Casimir bounds for Cu₁₁ as a ring of 10 with one edge capped

All 11 sites are Cu²⁺ (s = 1/2). H = Σ J Sᵢ·Sⱼ over 12 bonds (model values, cm⁻¹):
J = 100 on 1–11, 2–11
J = 60 on 1–2, 1–10, 2–3, 3–4, 5–6, 6–7, 7–8, 9–10
J = 10 on 4–5, 8–9
Bound E₀, the lowest of its 2048 energies, by splitting H into solvable pieces.

Bounds are rounded outwards (lower ones down, upper ones up). Gaps, the slack and its shares come from the printed numbers.

If H is a sum of pieces, E₀ is at least the sum of their lowest eigenvalues. S(A) sums the spins on the sites A, so S(A)² = Σ s(s+1) + 2Σ Sᵢ·Sⱼ. Two such spins of sizes a and b, coupled to c (written a ⊗ b → c), have S(A)·S(B) = [c(c+1) − a(a+1) − b(b+1)]/2. Images are under (1 2)(3 10)(4 9)(5 8)(6 7).

Minimizing each bond, E₀ ≥ −8×60×(1/2)×(1/2 + 1) − 2×100×(1/2)×(1/2 + 1) − 2×10×(1/2)×(1/2 + 1) = −525. That would need S₁·S(2,10,11) = −3×0.75 = −2.25, below its minimum −1.25.

A star is a site with some of its neighbours. A linear program shares the couplings among stars:
  30 S₁·S(2,11) ≥ −30×(1/2)×(1 + 1) = −30; likewise S₂·S(1,11)
  60 S₃·S(2,4) ≥ −60×(1/2)×(1 + 1) = −60; likewise S₁₀·S(1,9)
  10 S₅·S(4,6) ≥ −10×(1/2)×(1 + 1) = −10; likewise S₈·S(7,9)
  30 S₆·S(5,7) ≥ −30×(1/2)×(1 + 1) = −30; likewise S₇·S(6,8)
  70 S₁₁·S(1,2) ≥ −70×(1/2)×(1 + 1) = −70
  20 S₅·S₆ ≥ −20×(1/2)×(1/2 + 1) = −15; likewise S₇·S₈
Pairs in several pieces get their full J: 2×30 = 60 on 1–2, 6–7; 70 + 30 = 100 on 1–11; 30 + 20 + 10 = 60 on 5–6 (and pairs equivalent by symmetry). So E₀ ≥ −2×30 − 2×60 − 2×10 − 2×30 − 70 − 2×15 = −360. No weights do better: ⟨Sᵢ·Sⱼ⟩ = −0.5 on 1–2, 1–11, 2–11; −0.25 on 1–10, 2–3, 4–5, 6–7, 8–9; −0.75 on 3–4, 5–6, 7–8, 9–10 obeys all such inequalities at this energy. But it makes S(1,2,11)² = 2.25 + 2×(−3×0.5) = −0.75, below its minimum 0.75.

Adding triangles:
  30 S(1,2,11)² ≥ 30×(1/2)×(3/2) = 22.5
  60 S₃·S(2,4) ≥ −60×(1/2)×(1 + 1) = −60; likewise S₁₀·S(1,9)
  10 S₅·S(4,6) ≥ −10×(1/2)×(1 + 1) = −10; likewise S₈·S(7,9)
  30 S₆·S(5,7) ≥ −30×(1/2)×(1 + 1) = −30; likewise S₇·S(6,8)
  40 S₁₁·S(1,2) ≥ −40×(1/2)×(1 + 1) = −40
  20 S₅·S₆ ≥ −20×(1/2)×(1/2 + 1) = −15; likewise S₇·S₈
Pairs in several pieces get their full J: 60 + 40 = 100 on 1–11; 30 + 20 + 10 = 60 on 5–6; 2×30 = 60 on 6–7 (and pairs equivalent by symmetry). Subtract the squares' s(s+1) terms, 90×0.75 = 67.5. So E₀ ≥ 22.5 − 2×60 − 2×10 − 2×30 − 40 − 2×15 − 67.5 = −315.

Any state's mean energy bounds E₀ from above. A collinear state with 3, 5, 7, 10, 11 down frustrates 1–2, 8–9 and gives −2×25 − 7×15 − 2.5 + 2.5 + 15 = −140. In a coupled state Sᵢ acts as gᵢS(A) (projection theorem), with g = 1 at first. Joining A to B adds the energy K times the product S(A)·S(B), where K = Σ J gᵢgⱼ over the bonds between them:
  Align S(1,9) to 1: g = 1/2.
  S(1,9) with S₁₀, 1 ⊗ 1/2 → 1/2: product (0.75 − 2 − 0.75)/2 = −1, K = 2×60×(1/2) = 60, energy −60; g scales by (2 − 1)/0.75 = 4/3 and −1/3.
  S₇ with S₈, 1/2 ⊗ 1/2 → 0: product (0 − 0.75 − 0.75)/2 = −0.75, K = 60, energy −45.
  S(1,9,10) with S₂, 1/2 ⊗ 1/2 → 1: product (2 − 0.75 − 0.75)/2 = 0.25, K = 60×(2/3) = 40, energy 10; g scales by 1/2 and 1/2.
  S₅ with S₆, 1/2 ⊗ 1/2 → 0: product (0 − 0.75 − 0.75)/2 = −0.75, K = 60, energy −45.
  S(1,2,9,10) with S₁₁, 1 ⊗ 1/2 → 1/2: product (0.75 − 2 − 0.75)/2 = −1, K = 100×(1/3) + 100×(1/2) = 250/3, energy −250/3; g scales by (2 − 1)/0.75 = 4/3 and −1/3.
  S(1,2,9,10,11) with S₄, 1/2 ⊗ 1/2 → 1: product (2 − 0.75 − 0.75)/2 = 0.25, K = 0, energy 0; g scales by 1/2 and 1/2.
  S(1,2,4,9,10,11) with S₃, 1 ⊗ 1/2 → 1/2: product (0.75 − 2 − 0.75)/2 = −1, K = 60×(1/3) + 60×(1/2) = 50, energy −50.
So E₀ ≤ −60 − 2×45 + 10 − 250/3 − 50 = −820/3, with S = 1/2 carried by S(1,2,3,4,9,10,11).

method | certified E₀ | relative gap to −292.69
12 bonds | ≥ −525.00 | 79%
+ 17 stars | ≥ −360.00 | 23%
+ 1 triangle | ≥ −315.00 | 7.6%
+ mixtures of S(A)², S(B)², S(A)·S(B) on pairs, ≤ 6 connected sites, stars or bicliques (<0.1 s) | ≥ −315.00 | 7.6%
SDP, ⟨O†O⟩ ≥ 0 for O linear in the spins (30 moments, <0.1 s) | ≥ −433.55 | 48%
SDP, O quadratic (540 moments, 0.5 s) | ≥ −292.94 | 0.085%
collinear | ≤ −140.00 | 52%
coupled | ≤ −273.33 | 6.6%
diagonalization (blocks ≤ 165, <0.1 s) | −292.70 to −292.69 | 0

Uncertified ⟨Sᵢ·Sⱼ⟩, averaged over images, in the ground state (coupled state in brackets): 0.191 (0.167) on 1–2, −0.345 (−0.417) on 1–10, −0.462 (−0.417) on 1–11, −0.607 (−0.500) on 3–4, −0.040 (0.000) on 4–5, −0.681 (−0.750) on 5–6, −0.251 (0.000) on 6–7. The last split's slack, −292.69 + 315 = 22.31, divides among its pieces by how far their means in that state (from unrounded correlations) exceed their minima:
piece | mean | minimum | share with images
60 S₃·S(2,4) | −57.1 | −60 | 26%
10 S₅·S(4,6) | −7.2 | −10 | 25%
30 S₆·S(5,7) | −27.94 | −30 | 18%
40 S₁₁·S(1,2) | −37.0 | −40 | 13%
20 S₅·S₆ | −13.6 | −15 | 13%
30 S(1,2,11)² | 23.47 | 22.5 | 4%
Rounding makes the shares total 99%.

Diagonalization finds S = 1/2 for the ground state. It puts other total spins, led by 3/2, above −251.38, so at least 41.31 cm⁻¹ higher.